Sobolev-type inequalities for a linear-plus-cubic potential in five dimensions

(a) A particle in five dimensions has H = −∇² + V with V = r³/2 + r/4 (ħ²/2m = 1). E₀ is its lowest energy with angular momentum ℓ = 1. Bound E₀ from below by integrals over the classically allowed region.
(b) As in (a), with ℓ = 2.
(c) As in (a), with ℓ = 3.

Bounds are rounded outwards (lower ones down, upper ones up), and integrals are rounded up. Gaps and percentages come from the rounded numbers as printed.

(a) Writing ψ = rYf(r), with Y a spherical harmonic, makes f a radial function in 7 dimensions, with ∇²f = f″ + 6f′/r and weight r⁶.

On the line, a well −v binds with energy at most κ², where κ^(2p − 1) = Cₚ∫vᵖ, C₁ = 1/2, C₂ = 3/16 and C₃ = 5/36 (Keller's sharp form of Sobolev's inequality). In the variable ln r, H ≥ μ says that the well r²(μ − V) binds with κ ≤ 5/2. V increases, so for μ = V(R) it is enough that Cₚ∫r^(2p − 1)(μ − V)ᵖ dr over (0, R) is at most (5/2)^(2p − 1).

With r = Rs, μ − V = a(1 − s³) + b(1 − s), where a = R³/2 and b = R/4. Let Iₚ = ∫r^(2p − 1)(μ − V)ᵖ over (0, R).

I₁ = R²(3a/10 + b/6) = 3R⁵/20 + R³/24. At R = 1.95, with each term rounded up, that is at most 4.23 + 0.309 = 4.539, within the allowed 5, so E₀ ≥ (1/2)·1.95³ + (1/4)·1.95 = 67119/16000 > 4.194.

I₂ = R⁴(9a²/140 + 9ab/140 + b²/60) = 9R¹⁰/560 + 9R⁸/1120 + R⁶/960. At R = 2.33, with each term rounded up, that is at most 75.8 + 6.99 + 0.17 = 82.96, within the allowed 250/3, so E₀ ≥ (1/2)·2.33³ + (1/4)·2.33 > 6.907.

I₃ = R⁶(a³/60 + 131a²b/5460 + 109ab²/9240 + b³/504) = R¹⁵/480 + 131R¹³/87360 + 109R¹¹/295680 + R⁹/32256. At R = 2.31, with each term rounded up, that is at most 592.9 + 80 + 3.7 + 0.1 = 676.7, within the allowed 5625/8, so E₀ ≥ (1/2)·2.31³ + (1/4)·2.31 > 6.740.

Upper bound. The mean energy of any trial state is at least E₀. The state f = e^(−a²r²/2) has ⟨rⁿ⁺²⟩/⟨rⁿ⟩ = (n + 7)/(2a²) and ⟨r⟩ = 16/(5√π·a), and kinetic energy 7a²/2. So ⟨H⟩ = 7a²/2 + 32/(5√π·a³) + 4/(5√π·a), which has a minimum near a = 1.10, and a = 11/10 gives E₀ ≤ 847/200 + 6400/(1331√π) + 8/(11√π) < 7.359.

So 6.907 ≤ E₀ ≤ 7.359, a gap of 6.2% of the height above the bottom of the well. Numerically (uncertified) E₀ ≈ 7.3473. On the same scale the lower bounds 4.194, 6.907 and 6.740 miss it by 43%, 6.0% and 8.3%, and the upper by 0.16%.

(b) Writing ψ = r²Yf(r), with Y a spherical harmonic, makes f a radial function in 9 dimensions, with ∇²f = f″ + 8f′/r and weight r⁸.

In the variable ln r, H ≥ μ says that the well r²(μ − V) binds with κ ≤ 7/2. V increases, so for μ = V(R) it is enough that Cₚ∫r^(2p − 1)(μ − V)ᵖ dr over (0, R) is at most (7/2)^(2p − 1).

With r = Rs, μ − V = a(1 − s³) + b(1 − s), where a = R³/2 and b = R/4.

I₁ = R²(3a/10 + b/6) = 3R⁵/20 + R³/24. At R = 2.1, with each term rounded up, that is at most 6.127 + 0.386 = 6.513, within the allowed 7, so E₀ ≥ (1/2)·2.1³ + (1/4)·2.1 = 10311/2000 > 5.155.

I₂ = R⁴(9a²/140 + 9ab/140 + b²/60) = 9R¹⁰/560 + 9R⁸/1120 + R⁶/960. At R = 2.58, with each term rounded up, that is at most 210.1 + 15.8 + 0.4 = 226.3, within the allowed 686/3, so E₀ ≥ (1/2)·2.58³ + (1/4)·2.58 > 9.231.

I₃ = R⁶(a³/60 + 131a²b/5460 + 109ab²/9240 + b³/504) = R¹⁵/480 + 131R¹³/87360 + 109R¹¹/295680 + R⁹/32256. At R = 2.59, with each term rounded up, that is at most 3299 + 354 + 13 + 1 = 3667, within the allowed 151263/40, so E₀ ≥ (1/2)·2.59³ + (1/4)·2.59 > 9.334.

Upper bound. The state f = e^(−a²r²/2) has ⟨rⁿ⁺²⟩/⟨rⁿ⟩ = (n + 9)/(2a²) and ⟨r⟩ = 128/(35√π·a), and kinetic energy 9a²/2. So ⟨H⟩ = 9a²/2 + 64/(7√π·a³) + 32/(35√π·a), which has a minimum near a = 1.12, and a = 9/8 gives E₀ ≤ 729/128 + 32768/(5103√π) + 256/(315√π) < 9.777.

So 9.334 ≤ E₀ ≤ 9.777, a gap of 4.5% of the height above the bottom of the well. Numerically (uncertified) E₀ ≈ 9.7644. On the same scale the lower bounds 5.155, 9.231 and 9.334 miss it by 47%, 5.5% and 4.4%, and the upper by 0.13%.

(c) Writing ψ = r³Yf(r), with Y a spherical harmonic, makes f a radial function in 11 dimensions, with ∇²f = f″ + 10f′/r and weight r¹⁰.

In the variable ln r, H ≥ μ says that the well r²(μ − V) binds with κ ≤ 9/2. V increases, so for μ = V(R) it is enough that Cₚ∫r^(2p − 1)(μ − V)ᵖ dr over (0, R) is at most (9/2)^(2p − 1).

With r = Rs, μ − V = a(1 − s³) + b(1 − s), where a = R³/2 and b = R/4.

I₁ = R²(3a/10 + b/6) = 3R⁵/20 + R³/24. At R = 2.2, with each term rounded up, that is at most 7.731 + 0.444 = 8.175, within the allowed 9, so E₀ ≥ (1/2)·2.2³ + (1/4)·2.2 = 2937/500 = 5.874.

I₂ = R⁴(9a²/140 + 9ab/140 + b²/60) = 9R¹⁰/560 + 9R⁸/1120 + R⁶/960. At R = 2.78, with each term rounded up, that is at most 443.2 + 28.7 + 0.5 = 472.4, within the allowed 486, so E₀ ≥ (1/2)·2.78³ + (1/4)·2.78 > 11.437.

I₃ = R⁶(a³/60 + 131a²b/5460 + 109ab²/9240 + b³/504) = R¹⁵/480 + 131R¹³/87360 + 109R¹¹/295680 + R⁹/32256. At R = 2.82, with each term rounded up, that is at most 11817 + 1070 + 34 + 1 = 12922, within the allowed 531441/40, so E₀ ≥ (1/2)·2.82³ + (1/4)·2.82 > 11.917.

Upper bound. The state f = e^(−a²r²/2) has ⟨rⁿ⁺²⟩/⟨rⁿ⟩ = (n + 11)/(2a²) and ⟨r⟩ = 256/(63√π·a), and kinetic energy 11a²/2. So ⟨H⟩ = 11a²/2 + 256/(21√π·a³) + 64/(63√π·a), which has a minimum near a = 1.14, and a = 17/15 gives E₀ ≤ 3179/450 + 288000/(34391√π) + 320/(357√π) < 12.295.

So 11.917 ≤ E₀ ≤ 12.295, a gap of 3.1% of the height above the bottom of the well. Numerically (uncertified) E₀ ≈ 12.2794. On the same scale the lower bounds 5.874, 11.437 and 11.917 miss it by 52%, 6.9% and 3.0%, and the upper by 0.13%.